Charge transfer with three strictly correlated electrons on 7 sites of a triangular lattice

A finite lattice model has three electrons, at most one per site. Along two unit vectors at 60°, the sites are A (2,0), B (3,0), C (1,1), D (2,1), E (0,2), F (1,2), G (2,2):

    A B
   C D
  E F G

The Coulomb pair energy 100/r is rounded to w = 100, 58, 50, 38 at squared distances r² = 1, 3, 4, 7. For 0 ≤ x ≤ 0.9 the mean occupations are ρ = A 0.2, B 0.3, C 0.1 + x, D 0.6, E 0.2, F 0.6, G 1 − x. A plan is a mixture of configurations (lists of occupied sites) with these means, and V(x) is the least mean repulsion of any plan.

The pair energies are
    B   C   D   E   F   G
A 100 100 100  50  58  50
B      58 100  38  50  58
C         100 100 100  58
D              58 100 100
E                 100  50
F                     100

Lower bounds. For a potential u on the sites, let c be the least of repulsion minus summed u over the 35 configurations. Averaging over a plan gives V(x) ≥ c + Σ u_i ρ_i(x), a line of slope u_C − u_G. Each u below is optimal at the stated x, and a configuration that attains c is in brackets.
1. At x = 0, u = (42, 42, 50, 134, 0, 92, 92) has c = 250 − 268 = −18 (ADG) and Σuρ = 253.6 − 42x, so V ≥ 235.6 − 42x.
2. At x = 0.9, u = (42, 0, 92, 92, 0, 42, 0) has c = 300 − 226 = 74 (ACD) and Σuρ = 98 + 92x, so V ≥ 172 + 92x.
3. Lines 1 and 2 cross at x ≈ 0.47, where u = (8, 0, 50, 92, 0, 84, 42) has c = 258 − 184 = 74 (ADF) and Σuρ = 154.2 + 8x, so V ≥ 228.2 + 8x.
4. Lines 1 and 3 cross at x ≈ 0.15, where u = (0, 0, 50, 92, 0, 92, 50) has c = 208 − 142 = 66 (AFG) and Σuρ = 165.4, so V ≥ 231.4.
5. Lines 2 and 3 cross at x ≈ 0.67, where u = (34, 0, 76, 92, 26, 76, 34) has c = 208 − 152 = 56 (ADE) and Σuρ = 154.4 + 42x, so V ≥ 210.4 + 42x.
6. Lines 3 and 5 cross at x ≈ 0.52, where u = (34, 0, 76, 92, 26, 84, 42) has c = 258 − 210 = 48 (ADF) and Σuρ = 167.2 + 34x, so V ≥ 215.2 + 34x.
7. Lines 2 and 5 cross at x ≈ 0.77, where u = (42, 0, 92, 92, 34, 76, 34) has c = 208 − 168 = 40 (ACG) and Σuρ = 159.2 + 58x, so V ≥ 199.2 + 58x.

Upper bounds. At both ends, and wherever the highest line changes, a plan attains it:
x = 0: 0.3 BFG + 0.2 DEG + 0.2 DFG + 0.1 ADG + 0.1 AFG + 0.1 CDG costs 0.3·208 + 0.2·208 + 0.2·300 + 0.1·250 + 0.1·208 + 0.1·258 = 235.6.
Lines 1 and 4, x = 4.2/42 = 0.1: 0.2 AFG + 0.2 BFG + 0.2 CDG + 0.2 DEG + 0.1 BDF + 0.1 DFG costs 0.2·208 + 0.2·208 + 0.2·258 + 0.2·208 + 0.1·250 + 0.1·300 = 231.4.
Lines 4 and 3, x = 3.2/8 = 0.4: 0.2 AFG + 0.2 BCF + 0.2 CDG + 0.2 DEG + 0.1 BDF + 0.1 CDF costs 0.2·208 + 0.2·208 + 0.2·258 + 0.2·208 + 0.1·250 + 0.1·300 = 231.4.
Lines 3 and 6, x = 13/26 = 0.5: 0.3 BCF + 0.2 CDG + 0.2 DEG + 0.1 ADF + 0.1 AFG + 0.1 CDF costs 0.3·208 + 0.2·258 + 0.2·208 + 0.1·258 + 0.1·208 + 0.1·300 = 232.2.
Lines 6 and 5, x = 4.8/8 = 0.6: 0.3 BCF + 0.2 CDF + 0.2 CDG + 0.1 ADF + 0.1 AEG + 0.1 DEG costs 0.3·208 + 0.2·300 + 0.2·258 + 0.1·258 + 0.1·150 + 0.1·208 = 235.6.
Lines 5 and 7, x = 11.2/16 = 0.7: 0.3 BCF + 0.3 CDF + 0.2 CDG + 0.1 ADE + 0.1 AEG costs 0.3·208 + 0.3·300 + 0.2·258 + 0.1·208 + 0.1·150 = 239.8.
Lines 7 and 2, x = 27.2/34 = 0.8: 0.3 BCF + 0.3 CDF + 0.1 ACG + 0.1 ADE + 0.1 CDE + 0.1 CDG costs 0.3·208 + 0.3·300 + 0.1·208 + 0.1·208 + 0.1·258 + 0.1·258 = 245.6.
x = 0.9: 0.3 BCF + 0.3 CDF + 0.2 CDE + 0.1 ACD + 0.1 ACG costs 0.3·208 + 0.3·300 + 0.2·258 + 0.1·300 + 0.1·208 = 254.8.
Mixing neighbouring plans attains it in between, so V is exact throughout. Its greatest sag below its end-to-end chord is 14.07, and relative to that the largest gap was 116% with 2 lines, 35% with 3 or 4 and 7.7% with 5 or 6.

At a kink two potentials are optimal, so their difference stops a combination of counts n from fluctuating:
x | slope | in every optimal plan
0.1 | −42 → 0 | n(CEF) = 1
0.4 | 0 → 8 | n(A) − n(FG) = −1
0.5 | 8 → 34 | n(ACE) = 1
0.6 | 34 → 42 | n(FG) = 1
0.7 | 42 → 58 | 2n(C) + n(AE) = 2
0.8 | 58 → 92 | n(EFG) = 1
For any bias b between −42 and 0, V(x) − bx is least at x = 0.1.